Hydrogen in a spherical cavity: local-energy bounds

In atomic units, H = −½∇² − 1/r acts in the 3D continuum region r < 5, with ψ = 0 at r = 5. Bound E, the lowest level with ℓ = 3, from both sides. Levels are counted within that sector.

Bounds, including intermediate ones, are rounded outwards (lower ones down, upper ones up). Gaps and shortfalls come from the printed numbers.

Removing the wall at r = 5 lowers every level, to the Coulomb level n = 3 + 1 = 4, so E ≥ −1²/(2·4²) = −0.03125. A share 0.18 of the kinetic energy holds −1/r above its level n = 4, −0.03125/0.18. The other 0.82 sees the empty cavity, whose lowest level exceeds 0.9766, so E ≥ 0.82·0.9766 − 0.03125/0.18 ≥ 0.6272. The tangent 1/r ≤ (13/8)/r² + 2/13 turns the empty cavity's Bessel order 7/2 into 3. That function's first positive zero exceeds 6.38, so E ≥ 6.38²/50 − 2/13 ≥ 0.6602.

Put r = 5x and write the radial function as r³ f(x). On 0 < x < 1,
  Hf = [−x f″ − 8f′ − 10f]/(50x).
The boundary condition is f(1) = 0. If f > 0 inside, E lies between the extremes of the local energy e = Hf/f (Barta). For e to stay finite, f needs f′(0) = −(5/4)f(0) (the cusp) and f″(1) = −8f′(1).

For f = a₀ + a₁x + a₂x² + a₃x³ that means 5a₀ + 4a₁ = 0, a₀ + a₁ + a₂ + a₃ = 0 and 4a₁ + 9a₂ + 15a₃ = 0, so f = 24 − 30x − 5x² + 11x³ = (1 − x)(24 − 6x − 11x²). Then e = (39 + 11x)/(120 − 30x − 55x²), which is least at x = 0 and greatest at x = 1, so 0.325 ≤ E ≤ 10/7.

Degree 4 allows:
  f = (1 − x)(16 − 4x − 19x² + 10x³) = 16 − 20x − 15x² + 29x³ − 10x⁴,
  f′ = −20 − 30x + 87x² − 40x³,
  f″ = −30 + 174x − 120x²,
  50x·Hf = 470x − 720x² + 150x³ + 100x⁴,
  e = (47 − 25x − 10x²)/(80 − 20x − 95x² + 50x³).
Expand both polynomials in x^j(1 − x)^(3 − j):
j | numerator | denominator | ratio
0 | 47 | 80 | 0.588
1 | 116 | 220 | 0.527
2 | 81 | 105 | 0.771
3 | 12 | 15 | 0.800
The denominators are positive, so f has no other zero and e is a weighted mean of the ratios. Rows 1 and 3 prove 0.527 ≤ E ≤ 0.800.

Degree 7 does better:
  f = (1 − x)(52 − 13x − 73x² + 15x³ + 61x⁴ − 42x⁵ + 8x⁶) = 52 − 65x − 60x² + 88x³ + 46x⁴ − 103x⁵ + 50x⁶ − 8x⁷,
  f′ = −65 − 120x + 264x² + 184x³ − 515x⁴ + 300x⁵ − 56x⁶,
  f″ = −120 + 528x + 552x² − 2060x³ + 1500x⁴ − 336x⁵,
  50x·Hf = 1730x − 2040x² − 2904x³ + 5720x⁴ − 2870x⁵ + 284x⁶ + 80x⁷,
  e = (865 − 155x − 1607x² + 1253x³ − 182x⁴ − 40x⁵)/(1300 − 325x − 1825x² + 375x³ + 1525x⁴ − 1050x⁵ + 200x⁶).
Expand both polynomials in x^j(1 − x)^(6 − j):
j | numerator | denominator | ratio
0 | 865 | 1300 | 0.6654
1 | 5035 | 7475 | 0.6736
2 | 10593 | 16050 | 0.6600
3 | 10575 | 15825 | 0.6682
4 | 5360 | 7950 | 0.6742
5 | 1342 | 2000 | 0.6710
6 | 134 | 200 | 0.6700
Rows 2 and 4, rounded outwards, prove 0.6600 ≤ E ≤ 0.6743. Subdivision sharpens that to 0.6653 ≤ E ≤ 0.6713, with e least at x = 0.

The next level in the sector is Δ ≈ 1.13 higher. Polynomials fitted to flatten e about a numerical solution's energy, checked exactly, give:
degree | lower | upper | gap/Δ | seconds
5 | 0.637 | 0.702 | 0.058 | 0.008
7 | 0.6685 | 0.6704 | 0.0017 | 0.01
9 | 0.669439 | 0.669465 | 2.3e-5 | 0.01
11 | 0.66945185 | 0.66945211 | 2.3e-7 | 0.02

At E ≈ 0.66945 the eigenfunction's series begins 1 − 1.25x − 1.17x² + 1.78x³ + 0.481x⁴ − 1.07x⁵, and f/52 begins 1 − 1.25x − 1.15x² + 1.69x³ + 0.885x⁴ − 1.98x⁵. The printed f of degree 7 has ⟨r⟩ ≈ 3.358, against 3.357 for the eigenfunction (both uncertified). Its bounds are 0.0053 Δ apart, while its mean energy is only 1.4e-6 Δ above E (from unrounded values). The comparison bounds fall short of the best upper bound by 0.62 Δ (free atom), 0.037 Δ (shared kinetic energy) and 0.0082 Δ (inverse-square tangent).

The sector's lowest level of H + gr² is concave in g, with slope ⟨r²⟩. Local-energy bounds put it above 0.681130 at g = 0.001, above 0.657741 at g = −0.001 and below 0.669452 at g = 0. The two chords give 11.678 ≤ ⟨r²⟩ ≤ 11.711.